Local energies for hard-core bosons on a graph of seven sites and nine bonds

The bonds ⟨ij⟩ are 1–2, 2–3, 2–4, 2–5, 3–4, 3–5, 4–5, 4–6, 5–7. N bosons, at most one to a site, have H = Σ [V nᵢnⱼ − t(bᵢ†bⱼ + bⱼ†bᵢ)]. Enclose the lowest eigenvalue E₀ for
  (a) N = 2; t = 1 on 2–4, 2–5, 4–5 and 2 elsewhere; V = −1 on 1–2, 4–6, 5–7 and 2 elsewhere
  (b) N = 2; t = 1; V = −1
  (c) N = 2; t = 3; V = 1

Bounds are rounded outwards (lower ones down, upper ones up). Percentages come from the rounded numbers as printed.

(a) No off-diagonal element is positive, so by Perron–Frobenius some ground state is nonnegative and has every symmetry. Up to the site permutations (1 6 7)(2 4 5) and (1 6)(2 4), the amplitudes (with their weights) are ψ₁ on 1100000 (3), ψ₂ on 1010000 (3), ψ₃ on 1001000 (6), ψ₄ on 1000010 (3), ψ₅ on 0110000 (3), ψ₆ on 0101000 (3). The weight w counts the configurations that share an amplitude. H is symmetric for the squared norm Σ wψ², and ⟨H⟩ = Σ wψ(Hψ)/Σ wψ². On the amplitudes, H acts as
  (Hψ)₁ = −ψ₁ − 2ψ₂ − 2ψ₃
  (Hψ)₂ = −2ψ₁ − 4ψ₃ − 2ψ₅
  (Hψ)₃ = −ψ₁ − 2ψ₂ − ψ₃ − 2ψ₄ − 2ψ₆
  (Hψ)₄ = −4ψ₃
  (Hψ)₅ = −2ψ₂ − 4ψ₆
  (Hψ)₆ = −4ψ₃ − 4ψ₅
The row sums are −5, −8, −8, −4, −6, −8, so E₀ ≥ −8 (Gershgorin).

For any positive ψ, the lowest level is a weighted average of the entry-by-entry ratios Hψ/ψ, as the overlap of ψ with that nonnegative ground state shows. So the least ratio is a lower bound (Barta), while ⟨H⟩ is an upper bound. ψ = (4, 6, 6, 4, 5, 6) gives Hψ = (−28, −42, −42, −24, −36, −44), with ratios of about −7, −7, −7, −6, −7.2, −7.33. The least gives E₀ ≥ −22/3 ≥ −7.3334, and ⟨H⟩ = (−336 − 756 − 1512 − 288 − 540 − 792)/(48 + 108 + 216 + 48 + 75 + 108) = −1408/201 ≤ −7.0049.

ψ = (11, 16, 16, 9, 14, 17) gives Hψ = (−75, −114, −111, −64, −100, −120), with ratios of about −6.82, −7.125, −6.94, −7.11, −7.14, −7.06. The least gives E₀ ≥ −50/7 ≥ −7.1429, and ⟨H⟩ = (−2475 − 5472 − 10656 − 1728 − 4200 − 6120)/(363 + 768 + 1536 + 243 + 588 + 867) ≤ −7.0219.

ψ = (53, 81, 79, 45, 72, 86) gives Hψ = (−373, −566, −556, −316, −506, −604), with ratios of about −7.04, −6.99, −7.04, −7.02, −7.03, −7.02. The least gives E₀ ≥ −556/79 ≥ −7.0380, and ⟨H⟩ = (−59307 − 137538 − 263544 − 42660 − 109296 − 155832)/(8427 + 19683 + 37446 + 6075 + 15552 + 22188) ≤ −7.0235.

Hence −7.0380 ≤ E₀ ≤ −7.0235, a gap of 0.24% of the trial energy's depth below the best unsymmetrized configuration (at −1). Numerically (uncertified) E₀ ≈ −7.0236, so the lower bound has over 99% of the slack.

(b) Now
  (Hψ)₁ = −ψ₁ − ψ₂ − 2ψ₃
  (Hψ)₂ = −ψ₁ − 2ψ₃ − ψ₅
  (Hψ)₃ = −ψ₁ − ψ₂ − ψ₃ − ψ₄ − ψ₆
  (Hψ)₄ = −2ψ₃
  (Hψ)₅ = −ψ₂ − 3ψ₅ − 2ψ₆
  (Hψ)₆ = −2ψ₃ − 2ψ₅ − 3ψ₆
The row sums are −4, −4, −5, −2, −6, −7, so E₀ ≥ −7.

ψ = (1, 1, 1, 1, 2, 2) gives Hψ = (−4, −5, −6, −2, −11, −12), with ratios −4, −5, −6, −2, −5.5, −6. The least gives E₀ ≥ −6, and ⟨H⟩ = (−12 − 15 − 36 − 6 − 66 − 72)/(3 + 3 + 6 + 3 + 12 + 12) = −69/13 ≤ −5.3076.

ψ = (5, 7, 8, 3, 18, 20) gives Hψ = (−28, −39, −43, −16, −101, −112), with ratios of about −5.6, −5.57, −5.375, −5.33, −5.61, −5.6. The least gives E₀ ≥ −101/18 ≥ −5.6112, and ⟨H⟩ = (−420 − 819 − 2064 − 144 − 5454 − 6720)/(75 + 147 + 384 + 27 + 972 + 1200) = −5207/935 ≤ −5.5689.

ψ = (21, 30, 33, 12, 80, 88) gives Hψ = (−117, −167, −184, −66, −446, −490), with ratios of about −5.57, −5.57, −5.58, −5.5, −5.575, −5.57. The least gives E₀ ≥ −184/33 ≥ −5.5758, and ⟨H⟩ = (−7371 − 15030 − 36432 − 2376 − 107040 − 129360)/(1323 + 2700 + 6534 + 432 + 19200 + 23232) ≤ −5.5710.

Hence −5.5758 ≤ E₀ ≤ −5.5710, a gap of 0.11% of the trial energy's depth below the best unsymmetrized configuration (at −1). Numerically E₀ ≈ −5.57102, so the lower bound has over 99% of the slack.

(c) Now
  (Hψ)₁ = ψ₁ − 3ψ₂ − 6ψ₃
  (Hψ)₂ = −3ψ₁ − 6ψ₃ − 3ψ₅
  (Hψ)₃ = −3ψ₁ − 3ψ₂ − 3ψ₃ − 3ψ₄ − 3ψ₆
  (Hψ)₄ = −6ψ₃
  (Hψ)₅ = −3ψ₂ − 5ψ₅ − 6ψ₆
  (Hψ)₆ = −6ψ₃ − 6ψ₅ − 5ψ₆
The row sums are −8, −12, −15, −6, −14, −17, so E₀ ≥ −17.

ψ = (3, 4, 4, 2, 5, 6) gives Hψ = (−33, −48, −57, −24, −73, −84), with ratios −11, −12, −14.25, −12, −14.6, −14. The least gives E₀ ≥ −73/5 = −14.6, and ⟨H⟩ = (−297 − 576 − 1368 − 144 − 1095 − 1512)/(27 + 48 + 96 + 12 + 75 + 108) = −832/61 ≤ −13.6393.

ψ = (4, 6, 7, 3, 10, 12) gives Hψ = (−56, −84, −96, −42, −140, −162), with ratios of about −14, −14, −13.71, −14, −14, −13.5. The least gives E₀ ≥ −14, and ⟨H⟩ = (−672 − 1512 − 4032 − 378 − 4200 − 5832)/(48 + 108 + 294 + 27 + 300 + 432) = −5542/403 ≤ −13.7518.

ψ = (28, 42, 48, 21, 69, 80) gives Hψ = (−386, −579, −657, −288, −951, −1102), with ratios of about −13.79, −13.79, −13.69, −13.71, −13.78, −13.775. The least gives E₀ ≥ −193/14 ≥ −13.7858, and ⟨H⟩ = (−32424 − 72954 − 189216 − 18144 − 196857 − 264480)/(2352 + 5292 + 13824 + 1323 + 14283 + 19200) ≤ −13.7554.

Hence −13.7858 ≤ E₀ ≤ −13.7554, a gap of 0.22% of the trial energy's depth below the best unsymmetrized configuration (at 0). Numerically E₀ ≈ −13.7556, so the lower bound has over 99% of the slack.